Free energy of the five-state Potts antiferromagnet on the square lattice

The infinite square lattice has a site at each integer (x,y). Bonds join sites that differ by (1,0) or (0,1). Each site has one of the colours a, b, c, d, e, and δᵢⱼ is 1 for equal colours and 0 otherwise. The Boltzmann weight has a factor (1/5)^δᵢⱼ for each bond. Z sums these weights on a box of N sites with free boundaries. Bound p = lim (ln Z)/N, which is −βf per site.

Bounds are rounded outwards (lower ones down, upper ones up). Gaps and percentages come from the printed numbers, unless stated otherwise.

Label sublattices by x + y mod 2, and give the states a, b, c, d, e independent probabilities (1/26, 1/26, 4/13, 4/13, 4/13) on sublattice 0; (2/5, 2/5, 1/15, 1/15, 1/15) on sublattice 1. By Gibbs–Bogoliubov, p is at least any state's entropy plus its mean log weight, here 1.30663 + (12/65) ln(1/5), so p ≥ 1.0095.

Order the sites by y, then x, and write the weight as a product of one factor W per site, which depends on that site and on a few earlier ones, its shield. Summing over the last site turns its W into a number R(shield), and so on backwards, so each site multiplies Z by between min R and max R. Moving a positive factor from some sites in one W to their translates in another leaves p unchanged, and can make R more even. Site 0 is the origin, and its shield is the first k of 1, 2, … = (−1,0), (0,−1), (1,−1), (2,−1), (3,−1), (−2,0), (4,−1), (−3,0). Shield states are listed up to permuting the colours.

With nothing moved, only the sites that interact with site 0 matter.
W = (1/5)^(δ₀₁ + δ₀₂), so R(aa) = 1/25 + 4 = 101/25, R(ab) = 2×1/5 + 3 = 17/5.
Hence 17/5 ≤ e^p ≤ 101/25, and 1.223 ≤ p ≤ 1.397.

At k = 3, move factors from 1,2 to 0,3.
W = (1/5)^(δ₀₁ + δ₀₂) · (20/17)^(δ₀₃ − δ₁₂), so R(aaa) = 1/25 + 4×17/20 = 86/25, R(aab) = 17/500 + 1 + 3×17/20 = 448/125, R(aba) = R(abb) = 4/17 + 1/5 + 3 = 292/85, R(abc) = 2×1/5 + 20/17 + 2 = 304/85.
Hence 292/85 ≤ e^p ≤ 448/125, and 1.234 ≤ p ≤ 1.277.

At k = 4, move factors from 1,2 to 0,3; 1,3 to 0,4 and 2,3 to 1,0.
W = (1/5)^(δ₀₁ + δ₀₂) · (73/61)^(δ₀₃ − δ₁₂) · (33/34)^(δ₀₁ + δ₀₄ − δ₁₃ − δ₂₃), so R(aaaa) = 0.040 + 4×0.887 = 3.588, R(aaab) = 3.563, R(aaba) = 3.538, R(aabb) = 3.510, R(aabc) = 3.515, R(abaa) = 3.529, R(abab) = R(abbb) = 3.530, R(abac) = 0.2393 + 0.2061 + 1 + 2×1.0303 = 3.506, R(abba) = 3.532, R(abbc) = 3.507, R(abca) = 3.585, R(abcb) = 3.585, R(abcc) = 3.556, R(abcd) = 3.561.
Hence, rounding outwards, 3.506 ≤ e^p ≤ 3.589, and 1.254 ≤ p ≤ 1.278.

Next, arbitrary moved factors are optimized for each side separately, the lower one by a local search. The upper bound is then the Markov entropy decomposition, which replaces the entropy per site by that of a site given its shield. Gaps are relative to Δ = p − 0.9657, the gain over uniformly random states, which is 0.300 at the midpoint of the best bounds.
k | shield states | p ≥ | p ≤ | gap/Δ | time
2 | 2 | 1.223 | 1.397 | 58% | 0.07 s
3 | 5 | 1.234 | 1.274 | 13% | 0.07 s
4 | 15 | 1.2625 | 1.2718 | 3.1% | 0.09 s
5 | 52 | 1.2630 | 1.2718 | 2.9% | 0.09 s
6 | 202 | 1.2649 | 1.2669 | 0.67% | 0.2 s
7 | 855 | 1.2650 | 1.2667 | 0.57% | 0.4 s
8 | 3,845 | 1.26594 | 1.26636 | 0.14% | 3 s

Adding (−2,0) at k = 6 divides the gap by 4.4, while adding (3,−1) at k = 5 removes 5.4% of it. The Bethe approximation, 1.2607, lies 1.7% of Δ below the best lower bound. At k = 6, the upper bound is 1.397 with nothing moved, no better with one-site factors, 1.2691 with pairs, 1.2670 with triples and 1.2669 with four-site factors, as with all factors. Leaving one site that doesn't interact with site 0 out of the k = 6 shield raises the unrounded upper bound by these shares of Δ: (1,−1) 34%, (2,−1) 2.2%, (3,−1) 1.6%, (−2,0) 1.6%.

The local distribution that attains the k = 8 upper bound has, uncertified, ⟨δᵢⱼ⟩ = 0.044, against 0.092 in the product state. With the weight (1/5)^(δᵢⱼ) changed to w^(δᵢⱼ), w = 4/21 gives p ≤ 1.26216 and w = 21/100 gives p ≤ 1.27079. As p is convex in ln w, with slope 2⟨δᵢⱼ⟩, chords to p ≥ 1.26594 prove 0.038 ≤ ⟨δᵢⱼ⟩ ≤ 0.050, averaged over bonds. For the entropy s = p − 2⟨δᵢⱼ⟩ ln(1/5) that means 1.388 ≤ s ≤ 1.428, out of ln 5 = 1.609.